Casimir bounds for a Heisenberg magnet on a graph of nine sites and 13 bonds

Site i has spin sᵢ and spin vector Sᵢ (ħ = 1). Enclose the lowest eigenvalue E₀ of
  (a) H = 2S₁·S₂ + 2S₁·S₃ + 5S₂·S₄ + 2S₂·S₅ + 2S₂·S₆ + 2S₃·S₅ + 2S₃·S₆ + 5S₃·S₇ + 3S₄·S₆ + 3S₆·S₇ + 3S₆·S₈ + 3S₆·S₉ + 2S₈·S₉, with all spins 1/2
  (b) H = 3S₁·S₂ + 3S₁·S₃ + 2S₂·S₄ + 3S₂·S₅ + 2S₂·S₆ + 3S₃·S₅ + 2S₃·S₆ + 2S₃·S₇ + 3S₄·S₆ + 3S₆·S₇ + S₆·S₈ + S₆·S₉ + 2S₈·S₉, with spin 1 on sites 1, 5, 6, 8 and 9; 1/2 on sites 2, 3, 4 and 7

(a) Giving each term its own lowest eigenvalue, E₀ ≥ −27. Larger blocks can do better, and the addition of angular momenta solves some of them.

If the spins of two groups of sites add up to p ≥ q, the scalar product of their spin vectors is at least −q(p + 1). Allowing stars (a site with some of its neighbours), write H as the sum of the left sides in
  2S₂·S₄ ≥ −2·(1/2)·(3/2) = −3/2
  2S₃·S₇ ≥ −3/2
  2S₂·(S₁ + S₄ + S₅) ≥ −2·(1/2)·(5/2) = −5/2
  2S₃·(S₁ + S₅ + S₇) ≥ −5/2
  S₄·(S₂ + S₆) ≥ −(1/2)·2 = −1
  2S₆·(S₂ + S₃ + S₄ + S₇ + S₈ + S₉) ≥ −2·(1/2)·4 = −4
  S₇·(S₃ + S₆) ≥ −1
  S₈·(S₆ + S₉) ≥ −1
  S₉·(S₆ + S₈) ≥ −1
The shared terms add up: 2 + 2 + 1 = 5 for S₂·S₄, S₃·S₇; 1 + 2 = 3 for S₄·S₆; 2 + 1 = 3 for S₆·S₇, S₆·S₈, S₆·S₉; 1 + 1 = 2 for S₈·S₉. So E₀ ≥ −16.

Over all pairs of a group with total spin S, Σ Sᵢ·Sⱼ = [S(S+1) − Σ sᵢ(sᵢ+1)]/2. Allowing fully connected groups, write H as the sum of the left sides in
  S₂·S₄ ≥ −(1/2)·(3/2) = −3/4
  S₃·S₇ ≥ −3/4
  2S₂·(S₁ + S₄ + S₅) ≥ −5/2
  2S₃·(S₁ + S₅ + S₇) ≥ −5/2
  S₆·(S₄ + S₇ + S₈ + S₉) ≥ −(1/2)·3 = −3/2
  2[S₂·S₄ + S₂·S₆ + S₄·S₆] ≥ 2(3/4 − 3·(3/4))/2 = −3/2
  2[S₃·S₆ + S₃·S₇ + S₆·S₇] ≥ −3/2
  2[S₆·S₈ + S₆·S₉ + S₈·S₉] ≥ −3/2
Here 1 + 2 + 2 = 5 for S₂·S₄, S₃·S₇; 1 + 2 = 3 for S₄·S₆, S₆·S₇, S₆·S₈, S₆·S₉. So E₀ ≥ −25/2 = −12.5. Allowing bipartite blocks (two groups with every bond between them) gains nothing.

For an upper bound, take 2a + 2b + c − d, where a = (1,8)(2,4)(3,7)(6,9), b = (1,9)(2,4)(3,7)(6,8), c = (1,8)(2,4)(3,5)(6,9), d = (1,2)(3,7)(5,8)(6,9) are products of singlets (↑↓ − ↓↑)/√2, with the free spin up. Between two of them, Sᵢ·Sⱼ is −3/4 or 3/4 times the overlap if their bonds link i to j in an odd or even number of steps, and otherwise 0. So
  ⟨a|H|a⟩ = (3/4)(−5 − 5 − 3) = −39/4
  ⟨a|b⟩ = 1/2, ⟨a|H|b⟩ = (3/8)(−5 − 5 − 3 − 3 + 2) = −21/4
  ⟨a|c⟩ = 1/2, ⟨a|H|c⟩ = (3/8)(−5 − 2 − 5 − 3) = −45/8
  ⟨a|d⟩ = −1/4, ⟨a|H|d⟩ = (−3/16)(−2 − 5 − 2 − 5 − 3) = 51/16
  ⟨b|H|b⟩ = (3/4)(−5 − 5 − 3) = −39/4
  ⟨b|c⟩ = 1/4, ⟨b|H|c⟩ = (3/16)(−5 − 2 − 5 − 3 − 3 + 2) = −3
  ⟨b|d⟩ = −1/8, ⟨b|H|d⟩ = (−3/32)(−2 − 5 − 2 − 2 − 5 + 3 − 3 − 3 + 2) = 51/32
  ⟨c|H|c⟩ = (3/4)(−5 − 2 − 3) = −15/2
  ⟨c|d⟩ = −1/8, ⟨c|H|d⟩ = (−3/32)(−2 − 2 − 5 − 2 − 2 − 5 − 3) = 63/32
  ⟨d|H|d⟩ = (3/4)(−2 − 5 − 3) = −15/2
and ⟨H⟩ = [4·(−39/4) + 8·(−21/4) + 4·(−45/8) − 4·(51/16) + 4·(−39/4) + 4·(−3) − 4·(51/32) − 15/2 − 2·(63/32) − 15/2]/[4 + 8·(1/2) + 4·(1/2) − 4·(−1/4) + 4 + 4·(1/4) − 4·(−1/8) + 1 − 2·(−1/8) + 1] = −10.27.

Hence −12.5 ≤ E₀ ≤ −10.27, a gap of 22% of the trial energy's depth below the spectrum's mean (at 0). Numerically (uncertified) E₀ ≈ −11.1893, so the lower bound has 59% of the slack.

(b) Term by term, E₀ ≥ −33.

Allowing stars, write H as the sum of the left sides in
  2S₈·S₉ ≥ −2·1·2 = −4
  S₂·(S₁ + S₅) ≥ −3/2
  S₂·(S₁ + S₄ + S₅) ≥ −(1/2)·(7/2) = −7/4
  S₂·(S₁ + S₄ + S₅ + S₆) ≥ −(1/2)·(9/2) = −9/4
  S₃·(S₁ + S₅) ≥ −3/2
  S₃·(S₁ + S₅ + S₇) ≥ −7/4
  S₃·(S₁ + S₅ + S₆ + S₇) ≥ −9/4
  2S₆·(S₄ + S₇) ≥ −4
  S₆·(S₂ + S₃ + S₄ + S₇ + S₈ + S₉) ≥ −1·5 = −5
Here 1 + 1 + 1 = 3 for S₁·S₂, S₂·S₅, S₁·S₃, S₃·S₅; 1 + 1 = 2 for S₂·S₄, S₂·S₆, S₃·S₇, S₃·S₆; 2 + 1 = 3 for S₄·S₆, S₆·S₇. So E₀ ≥ −24.

Allowing fully connected groups, write H as the sum of the left sides in
  S₈·S₉ ≥ −1·2 = −2
  S₂·(S₁ + S₅) ≥ −3/2
  2S₂·(S₁ + S₄ + S₅ + S₆) ≥ −2·(1/2)·(9/2) = −9/2
  S₃·(S₁ + S₅) ≥ −3/2
  2S₃·(S₁ + S₅ + S₆ + S₇) ≥ −9/2
  3S₆·(S₄ + S₇) ≥ −3·1·2 = −6
  S₆·S₈ + S₆·S₉ + S₈·S₉ ≥ (0 − 3·2)/2 = −3
Here 1 + 1 = 2 for S₈·S₉; 1 + 2 = 3 for S₁·S₂, S₂·S₅, S₁·S₃, S₃·S₅. So E₀ ≥ −23. Allowing bipartite blocks gains nothing.

For an upper bound, take the state with
  S₁ + S₅ (spin 2) and S₂ + S₃ (spin 1) coupled to spin 1 up, with scalar product −3 and ⟨S₁ᶻ⟩ = ⟨S₅ᶻ⟩ = 3/4, ⟨S₂ᶻ⟩ = ⟨S₃ᶻ⟩ = −1/4
  S₄ + S₇ (spin 1) and S₆ coupled to spin 0, with scalar product −2
  the singlet S₈·S₉ = −2
In a group of sites at its largest spin p, Sᵢ acts as sᵢ/p times the group's spin, and an inner bond gives sᵢsⱼ. The moments follow from a rule: if spins p and q are coupled to total spin S with Sᶻ = S, the first has the mean z component [S(S+1) + p(p+1) − q(q+1)]/(2S + 2). A bond between separate factors of the state gives ⟨Sᵢᶻ⟩⟨Sⱼᶻ⟩. This gives ⟨H⟩ = 3·(−3/4) + 3·(−3/4) + 3·(−3/4) + 3·(−3/4) + 3·(−1) + 3·(−1) + 2·(−2) = −19.

Hence −23 ≤ E₀ ≤ −19, a gap of 21% of the trial energy's depth below the spectrum's mean (at 0). Numerically E₀ ≈ −19.2678, so the lower bound has 93% of the slack.